Order of two Bloch levels at Γ in a tetragonal lattice with space group P4₂/n

A particle in the infinite continuum has H = −∇² + V, with

V = 2 C₁ − 1.5 C₂
C₁ = sin x sin 2z − sin y sin 2z
C₂ = sin(2x + y) sin z + sin(x − 2y) sin z

The coordinates are the phases bᵢ·r of the cell's reciprocal basis, so ∇² = ∂x² + ∂y² + 0.25∂z², with energies in units of ħ²b₁²/2m. Reciprocal vectors G = (h, j, l) have integer entries, and |G|² = h² + j² + 0.25l².

At Bloch vector k = (0, 0, 0), sector A is even under (x, y, z) → (−x, −y, −z), and odd under (y, −x + π, −z + π). Sector B is odd under (−y, x + π, z + π) and (−x, −y, −z). Bound their lowest levels, E_A and E_B, and Δ = E_B − E_A.

Bounds are rounded outwards (lower ones down, upper ones up), and each term in a sum's upper bound is rounded up. Percentages and bounds on Δ come from the printed numbers.

Term by term V ≥ −(2×2 + 1.5×2) = −7, and subdividing the cell proves V ≥ v = −4.9.

Sector A has symmetrized waves of kinetic energy 0.25, 1.25, 2, …, of which four are needed.

function | kinetic energy t | mean square
f₁ = cos z | 0.25 | 1/2
f₂ = sin x sin z − sin y sin z | 1.25 | 1/2
f₃ = sin x sin 3z − sin y sin 3z | 3.25 | 1/2
f₄ = sin(2x + y) sin 2z + sin(x − 2y) sin 2z | 6 | 1/2

C₁f₁ = (1/2) f₂ + (1/2) f₃
C₂f₁ = (1/2) f₄
Vf₁ = f₂ + f₃ − 0.75 f₄

So f₁ has energy θ = 0.25, and squared couplings (after normalization) w₂ = 1² = 1, w₃ = 1² = 1 and w₄ = 0.75² = 0.5625. W = V − v is nonnegative with mean 4.9 in f₁, so Cauchy–Schwarz gives W ≥ |Wf₁⟩⟨Wf₁|/⟨f₁, Wf₁⟩ (Aronszajn). This rank-one term lifts the lowest level of −∇² + v from −4.65 to at least E, for any E between that and the next level, −3.65, at which Σ w/(t + v − E) ≤ 4.9²/(E + 4.65) − 4.9. At E = −3.71 the left side is 1/0.06 + 1/2.06 + 0.5625/4.81 ≤ 16.667 + 0.486 + 0.117 = 17.270 and the right is at least 20.642, so E_A ≥ −3.71. V averages 0 in f₂, so f₁ + u f₂ has energy (0.25 + 2 u + 1.25 u²)/(1 + u²), and u = −0.62 gives E_A ≤ −0.36.

Sector B starts at t = 0.25, 1, 1.25, …, of which five are needed.

function | t | mean square
g₁ = sin z | 0.25 | 1/2
g₂ = sin x cos z − sin y cos z | 1.25 | 1/2
g₃ = sin x cos 3z − sin y cos 3z | 3.25 | 1/2
g₄ = sin(2x + y) + sin(x − 2y) | 5 | 1
g₅ = sin(2x + y) cos 2z + sin(x − 2y) cos 2z | 6 | 1/2

C₁g₁ = (1/2) g₂ − (1/2) g₃
C₂g₁ = (1/2) g₄ − (1/2) g₅
Vg₁ = g₂ − g₃ − 0.75 g₄ + 0.75 g₅

Here θ = 0.25, and w₂ = 1² = 1, w₃ = 1² = 1, w₄ = 0.75²×2 = 1.125 and w₅ = 0.75² = 0.5625. Now W has mean 4.9, and E = −3.91 lies between −4.65 and −3.9. The sum is 1/0.26 + 1/2.26 + 1.125/4.01 + 0.5625/5.01 ≤ 3.847 + 0.443 + 0.281 + 0.113 = 4.684, against 4.9²/0.74 − 4.9 ≥ 27.545, so E_B ≥ −3.91. V averages 0 in g₂, so g₁ + u g₂ has energy (0.25 + 2 u + 1.25 u²)/(1 + u²), and u = −0.62 gives E_B ≤ −0.36.

So far −3.55 ≤ Δ ≤ 3.35, which leaves the order open. Now let P project on a sector's n functions of least kinetic energy, listed above or not. Ritz's upper bound ignores the rest. Schur's lower bound keeps the couplings to them, but lowers V to −4.9 among them. Aronszajn's lowers W = V + 4.9 ≥ 0 to WP(PWP)⁻¹PW, and also bounds the second level, which Temple's inequality needs.

sector | n | Ritz (upper) | Schur | Aronszajn | Temple | (upper − best lower)/splitting | time
A | 1 | 0.25 | −3.93 | −3.71 | no bound | 1.7×10⁴% | 4 ms
A | 4 | −0.40 | −3.30 | −2.79 | no bound | 1.0×10⁴% | 5 ms
A | 9 | −0.90 | −1.83 | −1.62 | −10.57 | 3111% | 4 ms
A | 20 | −1.13 | −1.31 | −1.28 | −1.67 | 648% | 7 ms
A | 45 | −1.212 | −1.231 | −1.229 | −1.314 | 73% | 9 ms
A | 102 | −1.22523 | −1.22572 | −1.22570 | −1.23061 | 2.0% | 28 ms
A | 226 | −1.2256296 | −1.2256331 | −1.2256330 | −1.2256960 | 0.015% | 0.1 s
A | 294 | −1.22563228 | −1.22563273 | −1.22563273 | −1.22564275 | 0.0019% | 0.2 s
B | 1 | 0.25 | −3.95 | −3.91 | no bound | 1.8×10⁴% | 5 ms
B | 3 | −0.36 | −3.28 | −2.91 | no bound | 1.1×10⁴% | 4 ms
B | 7 | −0.63 | −2.61 | −2.16 | no bound | 6611% | 4 ms
B | 16 | −1.12 | −1.39 | −1.35 | −2.04 | 994% | 6 ms
B | 38 | −1.222 | −1.262 | −1.259 | −1.422 | 160% | 11 ms
B | 85 | −1.2476 | −1.2491 | −1.2490 | −1.2624 | 6.0% | 22 ms
B | 191 | −1.2487690 | −1.2487778 | −1.2487776 | −1.2489371 | 0.037% | 82 ms
B | 294 | −1.24877630 | −1.24877676 | −1.24877676 | −1.24878802 | 0.0020% | 0.2 s

Hence −0.02314448 ≤ Δ ≤ −0.02314357, and B is lower. Among all the levels at this k (uncertified), E_A is band 3.

First-order perturbation theory gives Δ = 0, missing the splitting. Second order gives 0.25 − 1/1 − 1/3 − 0.5625/5.75 ≈ −1.1812 for A, which is provably too high, by about 192% of |Δ|. For B it gives 0.25 − 1/1 − 1/3 − 1.125/4.75 − 0.5625/5.75 ≈ −1.4180, which is provably too low, by about 731% of |Δ|.

Against E_B ≈ −1.249, at n = 7 the Ritz value, −0.637, is 0.612 too high and the Schur bound, −2.608, is 1.359 too low. The omitted part of the state has mean kinetic energy 4.4 and mean potential −1.4 (uncertified), where the bound assumes −4.9. Giving every omitted function the least of their kinetic energies, 3.25, makes the Schur bound −2.990, which multiplies its error by 1.3. Using the floor −7 instead makes the Schur bound −4.268, which multiplies its error by 2.2.